Bosons at fillings 1, 3/2 and 10 of graphene's N = 1 Landau level, with softened Coulomb repulsion

Spinless bosons on the infinite plane are confined to graphene's N = 1 Landau level, with ν particles per flux quantum. Lengths are in magnetic lengths. The Coulomb law is softened over a length 0.5. The pair potential is v(r) = 1/√(r² + 0.25), with transform v̂(k) = 2π exp(−0.5k)/k. The level's form factor is F = 1 − (1/4)x, with x = k². We bound ε, the least interaction energy per particle less the uniform mean field, in this projected model.

Bounds are rounded outwards: lower ones and their terms down, and upper ones (the trial states' energies) up. Gaps and percentages come from the printed numbers.

The guiding centres Rⱼ have a structure factor s = ⟨|Σⱼ exp(ik·Rⱼ)|²⟩/N ≥ 0, averaged over angles and without the mean density's peak. Write x = k² and [f] = ∫s f exp(−x/2) dx. A particle has on average aₘ = 2ν − 2(−1)ᵐ + [Lₘ] ≥ 0 partners of relative angular momentum m, with Laguerre's Lₘ(x). The statistics make aₘ = 0 for odd m. With U = (1 − (1/4)x)² v̂/(4π), ε = ε₀ + [U]/2, where ε₀ = −½∫U exp(−x/2) dx = −0.3323, rounded down. Since s ≥ 0, any W ≤ U has [W] ≤ [U]. A certificate is a W whose moment the constraints bound from below. Interval arithmetic proves each inequality for all x > 0.

ν = 1. No short certificate was found that gains much.

ν = 3/2. No short certificate was found that gains much.

ν = 10.
W = −0.00107L₁ − 0.00098L₃ + 0.0004L₅ + 0.00027L₆ + 0.0001L₇ = −0.00128 − 0.00031x + 0.00721x²/2 − 0.01192x³/6 + 0.00955x⁴/24 − 0.00412x⁵/120 + 0.00097x⁶/720 − 0.0001x⁷/5040 ≤ U

x | 0.5 | 1 | 2 | 3.9 | 7 | 12.5 | 20.4
U | 0.3801 | 0.1706 | 0.0436 | 0.0001 | 0.0283 | 0.1090 | 0.1945
W | −0.0008 | 0.0004 | 0.0020 | 0.00004 | 0.0123 | 0.1081 | 0.1669

So [W] = 0.00364 + 0.00256ν + 0.00027a₆, and ε ≥ −0.3323 + 0.0146 = −0.3177.

From above, a condensate with one vortex in each cell of area 2π has ε = νΣU(G²) exp(−G²/2), over nonzero reciprocal vectors. The triangular lattice's first shells, of six each, have G² = 4π/√3 times 1, 3 and 4, where U = 0.03197, 0.2051 and 0.2456. The table sums all shells, unrounded, and its rectangular lattice is the best of 93 shapes tried.

State | ν = 1 | ν = 3/2 | ν = 10
triangular vortex lattice | 0.006 | 0.008 | 0.052
square vortex lattice | 0.005 | 0.007 | 0.041
rectangular vortex lattice, sides 1 : √2.75 | 0.002 | 0.003 | 0.016

Optimized lower bounds follow, first from the pair constraints up to a given m, and last with one group of them left out.

Constraints | ν = 1 | ν = 3/2 | ν = 10 | Time
s ≥ 0 alone | −0.333 | −0.333 | −0.333 | –
m ≤ 1 | −0.333 | −0.333 | −0.333 | 0.04 s
m ≤ 3 | −0.333 | −0.333 | −0.333 | 0.04 s
m ≤ 5 | −0.330 | −0.330 | −0.320 | 0.04 s
m ≤ 7 | −0.330 | −0.329 | −0.318 | 0.05 s
m ≤ 11 | −0.329 | −0.329 | −0.318 | 0.06 s
m ≤ 15 | −0.329 | −0.329 | −0.318 | 0.09 s
m ≤ 19 | −0.329 | −0.329 | −0.318 | 0.09 s
m ≤ 19 without the statistics' zeros | −0.333 | −0.333 | −0.333 | –
m ≤ 19 without aₘ ≥ 0 | −0.330 | −0.330 | −0.320 | –

With gaps relative to |ε₀|:
At ν = 1, −0.329 ≤ ε ≤ 0.002 (99.6%).
At ν = 3/2, −0.329 ≤ ε ≤ 0.003 (99.9%).
At ν = 10, −0.3177 ≤ ε ≤ 0.016 (100.4%).

The first amplitudes at the relaxations' optima are uncertified, and 0 means under 0.0005. They're left out for ν = 1 and ν = 3/2.

m | 0 | 2 | 4 | 6
pseudopotential Vₘ | 0.573 | 0.345 | 0.249 | 0.203
ν = 10: aₘ with pair constraints | 24.81 | 37.98 | 70.26 | 0
in the best trial state | 26.32 | 37.78 | 66.66 | 6.73